From DQG towards DQG+T1+T2, one inequality at a time: CH₃NH⁻ with C–N at 2.4 Å, (6e, 6o)

The model geometry is Cs, with these bond lengths in Å: C–N 1.40; C–H1 1.12; C–H2, C–H3 1.16; N–H4 1.03. Angles: H1–C–N 110°, H2–C–N 120°, H4–N–C 106°. Dihedrals: H2–C–N–H4 62°, H1–C–N–H4 180°. From there C–N is set to 2.4 Å, the pieces moving rigidly. H is the Coulomb Hamiltonian of 6 electrons in the 6 natural orbitals of a ¹A′ CASSCF/cc-pVDZ solution, with 6 inner orbitals (4 a′, 2 a″) kept full. This finite model is defined by its integrals in double precision, and its lower bounds say nothing about the continuum.

Orbitals (Cs labels; main atomic weights):
1 (a′): σ(C–H1); H1 1s 45%, C 2p 41%
2 (a′): σ(N–H4); N 2p 55%, H4 1s 41%
3 (a′): σ(C–N); C 2p 49%, N 2p 34%
4 (a′): σ*(C–N); N 2p 63%, C 2p 24%
5 (a′): σ*(N–H4); H4 1s 53%, N 2p 34%
6 (a′): σ*(C–H1); H1 1s 51%, C 2p 35%

The determinant Φ with occupations |222000⟩ lies at −94.3883 hartree. E is H's lowest singlet eigenvalue, in millihartree (mEh) from there, and −E will be called the correlation energy. Starting from the DQG lower bound, how much does each short violated inequality of type T1 or T2 buy?

Energy bounds are rounded outwards (lower ones down, upper ones up). The gaps and percentages that follow come from the printed numbers.

⟨H⟩ is linear in the one- and two-electron density matrices (the moments), so its minimum under conditions that every state obeys is a lower bound, here certified in interval arithmetic. The minimizing moments are called the optimum. With annihilators a, occupations n = a†a and their total N, ⟨B†B⟩ ≥ 0 for any linear combination B of monomials aa (D), a†a† (Q) or a†a (G). For aaa (T1) or a†aa (T2), the three-electron terms cancel in ⟨B†B + BB†⟩ ≥ 0. The moments are spin-invariant, and obey the sum rules ⟨X(N − 6)⟩ = ⟨XS_z⟩ = 0 for X = 1 or a†a.

Full CI (175 ¹A′ functions) gives a state Ψ with the leading weights |222000⟩ 0.897, |220200⟩ 0.076, |202020⟩ 0.0099, |022002⟩ 0.0081, |211110⟩ 0.0025, |121101⟩ 0.0024 and occupations 1.978, 1.974, 1.837, 0.163, 0.026, 0.022. Ψ proves E ≤ −94.7454 and is numerically exact, so a lower bound's gap to that is its own slack. DQG gives E ≥ −99.50, a gap of 5.0% of the correlation energy, and DQG+T1+T2 gives E ≥ −94.8461 (0.11%, in 2.6 s). Each step below finds a few monomials that expose a violation in the last optimum, imposes the condition on all their combinations (a small block of its matrix), and minimizes again. Progress is given as a share of the way from DQG to DQG+T1+T2. Moments are uncertified, and those of the DQG optimum include the occupations 1.975, 1.970, 1.833, 0.168, 0.029, 0.025.

Step 1. The optimum violates T1 on orbitals 1 [σ(C–H1)], 3 [σ(C–N)] and 6 [σ*(C–H1)]. For B = a₆↓a₃↑a₁↑ (braces are anticommutators), {B†, B} = n₁↑n₃↑n₆↓ + (1−n₁↑)(1−n₃↑)(1−n₆↓) = 1 − n₁↑ − n₃↑ − n₆↓ + n₁↑n₃↑ + n₁↑n₆↓ + n₃↑n₆↓ has the mean 0.001 in Ψ, but −0.004 in that optimum. Then E ≥ −98.96, up by 0.54, and 12% of the way.

Step 2. The optimum violates T1 on orbitals 1 [σ(C–H1)], 3 [σ(C–N)], 4 [σ*(C–N)] and 6 [σ*(C–H1)]. Take B₁ = a₄↑a₁↓a₁↑ and B₂ = a₆↑a₃↑a₁↓.
rounded mean of | Ψ | after step 1
{B₁†, B₁} = n₁↑n₁↓n₄↑ + (1−n₁↑)(1−n₁↓)(1−n₄↑) = 1 − n₁↑ − n₁↓ − n₄↑ + n₁↑n₁↓ + n₁↑n₄↑ + n₁↓n₄↑ | 0.0874 | 0.0854
{B₂†, B₂} = n₁↓n₃↑n₆↑ + (1−n₁↓)(1−n₃↑)(1−n₆↑) | 0.0020 | −0.0001
{B₁†, B₂} = −[n₁↓ + (1−n₁↓)]a†₁↑a†₄↑a₆↑a₃↑ = −a†₁↑a†₄↑a₆↑a₃↑ | 0.0105 | 0.0142
The last column's −0.0001 for B₂ is already impossible, and the cross term makes it worse. For B = B₁ − 4B₂, ⟨B†B + BB†⟩ = 0.0854 − 16×0.0001 − 8×0.0142 = −0.0298, against 0.0354 in Ψ. Then E ≥ −98.79, up by 0.17, and 15% of the way.

Step 3. The optimum violates T2 on orbitals 2 [σ(N–H4)], 3 [σ(C–N)], 4 [σ*(C–N)] and 5 [σ*(N–H4)]. Take B₁ = a†₄↓a₅↓a₅↑ and B₂ = a†₃↑a₅↑a₂↑.
rounded mean of | Ψ | after step 2
{B₁†, B₁} = (1−n₄↓)n₅↑n₅↓ + n₄↓(1−n₅↑)(1−n₅↓) = n₄↓ − n₄↓n₅↑ − n₄↓n₅↓ + n₅↑n₅↓ | 0.0891 | 0.0870
{B₂†, B₂} = n₂↑(1−n₃↑)n₅↑ + (1−n₂↑)n₃↑(1−n₅↑) | 0.0008 | −0.0001
{B₁†, B₂} = −[n₅↑ + (1−n₅↑)]a†₃↑a†₅↓a₄↓a₂↑ = −a†₃↑a†₅↓a₄↓a₂↑ | 0.0052 | 0.0113
The last column's −0.0001 for B₂ is already impossible, and the cross term makes it worse. For B = B₁ − 5B₂, ⟨B†B + BB†⟩ = 0.0870 − 25×0.0001 − 10×0.0113 = −0.0285, against 0.0571 in Ψ. Then E ≥ −98.55, up by 0.24, and 20% of the way.

Step 4. The optimum violates T2 on orbitals 1 [σ(C–H1)], 2 [σ(N–H4)], 3 [σ(C–N)] and 5 [σ*(N–H4)]. Take B₁ = a†₃↓a₅↑a₁↑ and B₂ = a†₃↓a₅↑a₂↑.
rounded mean of | Ψ | after step 3
{B₁†, B₁} = n₁↑(1−n₃↓)n₅↑ + (1−n₁↑)n₃↓(1−n₅↑) = n₃↓ − n₁↑n₃↓ + n₁↑n₅↑ − n₃↓n₅↑ | 0.0107 | 0.0096
{B₂†, B₂} = n₂↑(1−n₃↓)n₅↑ + (1−n₂↑)n₃↓(1−n₅↑) | 0.0004 | 0.0000
{B₁†, B₂} = [(1−n₃↓)n₅↑ − n₃↓(1−n₅↑)]a†₁↑a₂↑ = −(n₃↓ − n₅↑)a†₁↑a₂↑ | 0.0015 | 0.0036
In the last column B₂ has a mean square of about zero, which by Cauchy–Schwarz leaves no room for such a cross term. For B = B₁ − 2B₂, ⟨B†B + BB†⟩ = 0.0096 + 4×0.0000 − 4×0.0036 = −0.0048, against 0.0063 in Ψ. Then E ≥ −98.44, up by 0.11, and 23% of the way.

Step 5. The optimum violates T2 on orbitals 1 [σ(C–H1)], 3 [σ(C–N)], 4 [σ*(C–N)] and 6 [σ*(C–H1)]. Take B₁ = a†₆↓a₄↑a₁↓ and B₂ = a†₆↓a₆↑a₃↓.
rounded mean of | Ψ | after step 4
{B₁†, B₁} = n₁↓n₄↑(1−n₆↓) + (1−n₁↓)(1−n₄↑)n₆↓ = n₆↓ + n₁↓n₄↑ − n₁↓n₆↓ − n₄↑n₆↓ | 0.0879 | 0.0855
{B₂†, B₂} = n₃↓n₆↑(1−n₆↓) + (1−n₃↓)(1−n₆↑)n₆↓ | 0.0011 | 0.0000
{B₁†, B₂} = [(1−n₆↓) + n₆↓]a†₁↓a†₄↑a₆↑a₃↓ = a†₁↓a†₄↑a₆↑a₃↓ | −0.0057 | −0.0099
In the last column B₂ has a mean square of about zero, which by Cauchy–Schwarz leaves no room for such a cross term. For B = B₁ + 6B₂, ⟨B†B + BB†⟩ = 0.0855 + 36×0.0000 − 12×0.0099 = −0.0333, against 0.0591 in Ψ. Then E ≥ −98.33, up by 0.11, and 25% of the way.

Step 6. The optimum violates T1 on orbitals 2 [σ(N–H4)], 3 [σ(C–N)] and 4 [σ*(C–N)]. Take B₁ = a₃↑a₂↓a₂↑ and B₂ = a₄↓a₄↑a₃↑.
rounded mean of | Ψ | after step 5
{B₁†, B₁} = n₂↑n₂↓n₃↑ + (1−n₂↑)(1−n₂↓)(1−n₃↑) = 1 − n₂↑ − n₂↓ − n₃↑ + n₂↑n₂↓ + n₂↑n₃↑ + n₂↓n₃↑ | 0.9073 | 0.9089
{B₂†, B₂} = n₃↑n₄↑n₄↓ + (1−n₃↑)(1−n₄↑)(1−n₄↓) | 0.0004 | 0.0003
{B₁†, B₂} = [n₃↑ + (1−n₃↑)]a†₂↑a†₂↓a₄↓a₄↑ = a†₂↑a†₂↓a₄↓a₄↑ | −0.0122 | −0.0350
In the last column the cross term's size exceeds the Cauchy–Schwarz limit √(0.9089×0.0003) = 0.0165. For B = B₁ + 17B₂, ⟨B†B + BB†⟩ = 0.9089 + 289×0.0003 − 34×0.0350 = −0.1944, against 0.6081 in Ψ. Then E ≥ −98.24, up by 0.09, and 27% of the way.

Step 7. The optimum violates T2 on orbitals 1 [σ(C–H1)], 3 [σ(C–N)], 4 [σ*(C–N)] and 6 [σ*(C–H1)]. Take B₁ = a†₆↓a₆↑a₄↑ and B₂ = a†₃↓a₆↑a₁↑.
rounded mean of | Ψ | after step 6
{B₁†, B₁} = n₄↑n₆↑(1−n₆↓) + (1−n₄↑)(1−n₆↑)n₆↓ = n₆↓ + n₄↑n₆↑ − n₄↑n₆↓ − n₆↑n₆↓ | 0.0005 | 0.0004
{B₂†, B₂} = n₁↑(1−n₃↓)n₆↑ + (1−n₁↑)n₃↓(1−n₆↑) | 0.0004 | 0.0002
{B₁†, B₂} = [n₆↑ + (1−n₆↑)]a†₃↓a†₄↑a₆↓a₁↑ = a†₃↓a†₄↑a₆↓a₁↑ | 0.0002 | 0.0012
In the last column the cross term's size exceeds the Cauchy–Schwarz limit √(0.0004×0.0002) = 0.0003. For B = B₁ − B₂, ⟨B†B + BB†⟩ = 0.0004 + 0.0002 − 2×0.0012 = −0.0018, against 0.0005 in Ψ. Then E ≥ −98.21, up by 0.03, and 28% of the way.

Step 8. The optimum violates T1 on orbitals 2 [σ(N–H4)], 3 [σ(C–N)], 4 [σ*(C–N)] and 5 [σ*(N–H4)]. Take B₁ = a₅↑a₃↓a₃↑ and B₂ = a₄↑a₃↑a₂↓.
rounded mean of | Ψ | after step 7
{B₁†, B₁} = n₃↑n₃↓n₅↑ + (1−n₃↑)(1−n₃↓)(1−n₅↑) = 1 − n₃↑ − n₃↓ − n₅↑ + n₃↑n₃↓ + n₃↑n₅↑ + n₃↓n₅↑ | 0.0879 | 0.0875
{B₂†, B₂} = n₂↓n₃↑n₄↑ + (1−n₂↓)(1−n₃↑)(1−n₄↑) | 0.0008 | 0.0002
{B₁†, B₂} = −[n₃↑ + (1−n₃↑)]a†₃↓a†₅↑a₄↑a₂↓ = −a†₃↓a†₅↑a₄↑a₂↓ | 0.0052 | 0.0095
In the last column the cross term's size exceeds the Cauchy–Schwarz limit √(0.0875×0.0002) = 0.0042. For B = B₁ − 6B₂, ⟨B†B + BB†⟩ = 0.0875 + 36×0.0002 − 12×0.0095 = −0.0193, against 0.0543 in Ψ. Then E ≥ −98.18, up by 0.03, and 28% of the way.

Some later steps, taken in the same way:
step | type | the block's lowest eigenvalue | E ≥ | of the way | gap over −E
10 | T1 | −0.00079 | −97.93 | 34% | 3.4%
15 | T1 | −0.0011 | −97.82 | 36% | 3.2%
20 | T1 | −0.00080 | −97.70 | 39% | 3.1%
30 | T1 | −0.00053 | −97.33 | 47% | 2.7%
40 | T1 | −0.00026 | −97.22 | 49% | 2.6%

At step 10, withdrawing the block of step 1, 2, 3, 4, 5, 6, 7 or 8 would cost under 0.01, 0.13, 0.01, 0.19, 0.01, under 0.01, 0.02 or under 0.01 mEh. After step 40, the whole matrices still have an eigenvalue of −0.0032 in T1 and −0.0050 in T2.